A one-dimensional mixture of three Fermi gases with contact repulsion

Spinless particles fill an infinite line, with ħ = 1, total density 1 and pair potentials λc δ(x − x′). We bound the ground-state energy per particle, E, at λ = 0.05, 0.2, 1 and 2.

Species | Density | Mass | c with A | c with B | c with C
A (fermion) | 0.7 | 1 | – | 2 | 2
B (fermion) | 0.2 | 2 | 2 | – | 3
C (fermion) | 0.1 | 1 | 2 | 3 | –

Bounds on E and e(γ) are rounded outwards (lower ones down, upper ones up). Gaps come from the printed numbers.

A Lieb–Liniger gas of density n, inverse mass μ and coupling g has the energy density μn³e(γ)/2, with γ = g/(μn). Here e rises from γ at weak coupling to π²/3, and is enclosed from its integral equation, at the unrounded γ. The lowest state of any symmetry is bosonic, so this is a lower bound for any set of species that share μ and g. Split H into such pieces, where the μ's of those that hold a species add to at most its 1/mass, and the g's of those that hold a pair to at most its λc. The pieces' energies add to a lower bound. Like fermions never meet, so their coupling counts as ∞.

λ | Piece | n | μ | g | γ | e(γ) ≥ | Energy
0.05 | ABC | 1 | 0.015 | 0.1 | 6.67 | 2.0035 | 0.01503
0.05 | BC | 0.3 | 0.027 | 0.05 | 6.17 | 1.9416 | 0.00071
0.05 | A | 0.7 | 0.985 | ∞ | ∞ | 3.2898 | 0.55574
0.05 | B | 0.2 | 0.458 | ∞ | ∞ | 3.2898 | 0.00603
0.05 | C | 0.1 | 0.958 | ∞ | ∞ | 3.2898 | 0.00158
So E ≥ 0.5790.
0.2 | ABC | 1 | 0.062 | 0.4 | 6.45 | 1.977 | 0.0613
0.2 | BC | 0.3 | 0.11 | 0.2 | 6.06 | 1.926 | 0.0029
0.2 | A | 0.7 | 0.938 | ∞ | ∞ | 3.289 | 0.5291
0.2 | B | 0.2 | 0.328 | ∞ | ∞ | 3.289 | 0.0043
0.2 | C | 0.1 | 0.828 | ∞ | ∞ | 3.289 | 0.0014
So E ≥ 0.599.
1 | ABC | 1 | 0.31 | 2 | 6.45 | 1.977 | 0.3064
1 | BC | 0.3 | 0.19 | 1 | 17.5 | 2.658 | 0.0068
1 | A | 0.7 | 0.69 | ∞ | ∞ | 3.289 | 0.3892
1 | C | 0.1 | 0.5 | ∞ | ∞ | 3.289 | 0.0008
So E ≥ 0.703.
2 | ABC | 1 | 0.5 | 4 | 8.00 | 2.1463 | 0.5366
2 | A | 0.7 | 0.5 | ∞ | ∞ | 3.2898 | 0.2821
2 | C | 0.1 | 0.5 | ∞ | ∞ | 3.2898 | 0.0008
So E ≥ 0.81. Unused coupling: BC 2.

From above, a group of species shares one Lieb–Liniger wavefunction, with μ averaged over its particles and g over its pairs. Groups that overlap are independent, and add the mean field λc n n′ for each two of their species. Separate domains divide the line; n is then the density inside one, and its energy is weighted by its share.

λ | Group | Domain (share) | n | μ | g | γ | e(γ) ≤ | Energy
0.05 | A | 1 (1) | 0.7 | 1 | ∞ | ∞ | 3.290 | 0.56424
0.05 | B | 1 (1) | 0.2 | 0.5 | ∞ | ∞ | 3.290 | 0.00658
0.05 | C | 1 (1) | 0.1 | 1 | ∞ | ∞ | 3.290 | 0.00165
Mean field adds 0.02400, so E ≤ 0.5965.
0.2 | A | 1 (1) | 0.7 | 1 | ∞ | ∞ | 3.290 | 0.5642
0.2 | B | 1 (1) | 0.2 | 0.5 | ∞ | ∞ | 3.290 | 0.0066
0.2 | C | 1 (1) | 0.1 | 1 | ∞ | ∞ | 3.290 | 0.0016
Mean field adds 0.0960, so E ≤ 0.669.
1 | A | 1 (1) | 0.7 | 1 | ∞ | ∞ | 3.290 | 0.5642
1 | BC | 1 (1) | 0.3 | 2/3 | ∞ | ∞ | 3.290 | 0.0296
Mean field adds 0.4200, so E ≤ 1.014.
2 | A | 1 (0.82) | 35/41 | 1 | ∞ | ∞ | 3.290 | 0.839
2 | C | 1 (0.82) | 5/41 | 1 | ∞ | ∞ | 3.290 | 0.002
2 | B | 2 (0.18) | 10/9 | 0.5 | ∞ | ∞ | 3.290 | 0.203
Mean field adds 0.341, so E ≤ 1.39.

Method | λ = 0.05 | λ = 0.2 | λ = 1 | λ = 2
E ≥, pieces of one species (0.02 s per λ) | 0.5724 | 0.572 | 0.572 | 0.57
E ≥, pieces of up to two species (0.05 s) | 0.5771 | 0.591 | 0.654 | 0.72
E ≥, pieces of up to three species (0.06 s) | 0.5790 | 0.599 | 0.703 | 0.81
E ≤, all independent | 0.5965 | 0.669 | 1.053 | 1.54
E ≤, one group | 1.4805 | 1.481 | 1.481 | 1.49
E ≤, all apart | 1.4510 | 1.451 | 1.451 | 1.46
E ≤, best grouping | 0.5965 | 0.669 | 1.014 | 1.39
best gap/upper bound | 2.9% | 10% | 31% | 42%